The Hartree–Fock weight in sulfur trioxide, from energy moments

Sulfur trioxide, SO₃, is trigonal planar, in the yz plane with one bond along z. It has S–O = 1.45 Å. Ĥ is the Coulomb Hamiltonian of 24 electrons (16 more are frozen) in 14 orbitals: 4a₁′² 3e′⁴ 5a₁′² 4e′⁴ 2a₂″² 5e′⁴ 1e″⁴ 1a₂′² of Hartree–Fock (RHF) in cc-pVDZ, and the lowest 2 of the 4 virtual combinations closest to the STO-3G space. Its rounded integrals define a finite-basis problem, not the continuum one. Energies are in mEh, with totals counted from E(RHF) = −621.988 Eh. The Fock levels are 4a₁′ −1573 (61% on O), 3e′ −1430 (78% on O), 5a₁′ −877 (79% on O), 4e′ −741 (78% on O), 2a₂″ −739 (51% on O), 5e′ −604 (100% on O), 1e″ −557 (100% on O), 1a₂′ −530 (100% on O), 3a₂″ 77 (51% on S) and 6a₁′ 246 (60% on O). Percentages are uncertified weights of orbitals on sets of like atoms and, below, of vectors in excitations i → a of the RHF determinant (only the largest are listed).

ψ is the lowest of 861 ¹A₁ states (in C₂v), with energy E₀. Bound w = |⟨Φ|ψ⟩|², for the RHF determinant Φ, from its Lanczos coefficients a_k (diagonal) and b_k, which encode its energy moments, and a sharp floor under the second level. Bounds are rounded outwards. Widths are taken from the printed bounds; other table entries, intermediate steps and diagnostics use unrounded values.

As exceptions, (V/D)², the share of the variance and the share of the slack come from the printed numbers.

The second ¹A₁ level (73% 1e″ → 3a₂″), rounded down, is β = 263. A verified Cholesky factorization of Ĥ − β plus a rank-one term proves that only ψ lies below it (this step needs the whole matrix, and is not timed below). So w is Φ's whole weight below 263. These are the heaviest excitations in ψ, each with the norm V and mean energy D of its part of ĤΦ, and the first-order weight (V/D)² (all uncertified):
excitation | coupling V | energy D | (V/D)² | weight in ψ
1e″² → 3a₂″² | 125 | 917 | 0.019 | 0.014
5e′ 1e″ → 3a₂″ 6a₁′ | 123 | 945 | 0.017 | 0.011
4e′ 1e″ → 3a₂″ 6a₁′ | 119 | 1154 | 0.011 | 0.0074
2a₂″ → 3a₂″ | 0 | – | 0 | 0.0037
2a₂″² → 3a₂″² | 83 | 1005 | 0.0068 | 0.0033

Their V² make up 50% of the variance, b₁² = 320.49². With a₁ = 0, Cantelli's inequality gives w ≥ 263²/(263² + 320.49²) ≈ 0.402. Next, a₂ = 1772.77, so the Ritz values are 886.385 ∓ √(886.385² + 320.49²) = −56.16 and 1828.93. As E₀ is below the first, averaging (Ĥ − 1828.93)² in Φ gives w ≤ (320.49² + 1828.93²)/1885.09² ≈ 0.971 (Gauss). For the other side, the pivots of the Lanczos matrix minus β start from d₁ = −263, with d₂ = 1772.77 − 263 + 320.49²/263 = 1900.3. Closing the chain with a* = β + b₂²/d₂ = 263 + 851.89²/1900.3 = 644.9 makes β an eigenvalue, with the levels −111.2, 263 and 2265.8 (Gauss–Radau) and the lowest eigenvector (1, −0.3468, 0.3908). No spectrum with these moments has less weight below β (Chebyshev–Markov–Stieltjes), so w ≥ 1/(1 + 0.3468² + 0.3908²) ≈ 0.785.

Repeating this for 10 steps (6 ms to find a_k and b_k), the lowest levels also enclose E₀ (Lehmann, Ritz). The last column uses the uncertified w = 0.94328:
k | a_k | b_k | d_k | a* | E₀ ≥ | E₀ ≤ | w ≥ | w ≤ | width/(1 − w)
1 | 0 | 320 | −263 | −128 | −390.6 | 0 | 0.402 | 1 | 11
2 | 1773 | 852 | 1900 | 645 | −111.2 | −56.1 | 0.785 | 0.971 | 3.3
3 | 2553 | 1194 | 1908 | 1010 | −78.9 | −65.7 | 0.896 | 0.956 | 1.1
4 | 3109 | 1527 | 2099 | 1374 | −72.3 | −68.1 | 0.927 | 0.950 | 0.41
5 | 3242 | 1446 | 1868 | 1382 | −70.5 | −69.0 | 0.9373 | 0.9463 | 0.16
6 | 2811 | 1130 | 1429 | 1156 | −69.89 | −69.45 | 0.9410 | 0.9444 | 0.060
7 | 2769 | 1269 | 1613 | 1262 | −69.72 | −69.57 | 0.9424 | 0.9437 | 0.023
8 | 3190 | 1395 | 1928 | 1273 | −69.650 | −69.605 | 0.94297 | 0.94343 | 0.0081
9 | 2854 | 1185 | 1582 | 1151 | −69.631 | −69.617 | 0.94317 | 0.94333 | 0.0028
10 | 3002 | 1416 | 1851 | 1347 | −69.6250 | −69.6205 | 0.943238 | 0.943296 | 0.0010

At k = 3, 79% of the slack is in the lower bound, whose spectrum puts 0.074 at 263. The true second level has no weight, and the heaviest excited levels have 0.0098 at 431 (72% 2a₂″ → 3a₂″), 0.0087 at 678 (59% 5a₁′ → 6a₁′) and 0.0034 at 1017 (13% 2a₂″² → 3a₂″²), uncertified. Lowering β to 97 or −3 would leave w ≥ 0.775 or 0.385. Knowing E₀ = −69.62 would give Eckart's w ≥ 263/332.62 ≈ 0.790, and Gordon's w ≤ 1/(1 + (69.62/320.49)²) ≈ 0.955, and then [0.918, 0.948] at k = 2, [0.9370, 0.9448] at k = 3 and [0.9411, 0.9438] at k = 4.

Varying S–O, with new orbitals each time:
S–O | b₁ | a₂ | b₂ | β | w ≥ (Cantelli) | w at k = 2 | w later | heaviest excitation
1.30 Å | 296 | 2175 | 910 | 435 | 0.683 | [0.913, 0.983] | [0.9692, 0.9716] at k = 5 | 0.86% 1e″² → 3a₂″²
1.45 Å | 320 | 1773 | 852 | 263 | 0.402 | [0.785, 0.971] | [0.9410, 0.9444] at k = 6 | 1.4% 1e″² → 3a₂″²
1.70 Å | 332 | 1344 | 800 | 66 | 0.038 | [0.340, 0.949] | [0.8659, 0.8689] at k = 9 | 3.0% 5e′ 1e″ → 3a₂″ 6a₁′
2.00 Å | 242 | 1227 | 795 | 28 | 0.013 | [0.179, 0.966] | [0.8312, 0.8349] at k = 11 | 5.6% 1e″ 5e′ → 3a₂″ 6a₁′
2.30 Å | 167 | 1537 | 787 | 100 | 0.263 | [0.667, 0.989] | [0.9527, 0.9567] at k = 9 | 1.4% 1e″ 5e′ → 3a₂″ 6a₁′

So w is lower at 2.00 Å than at any other value shown.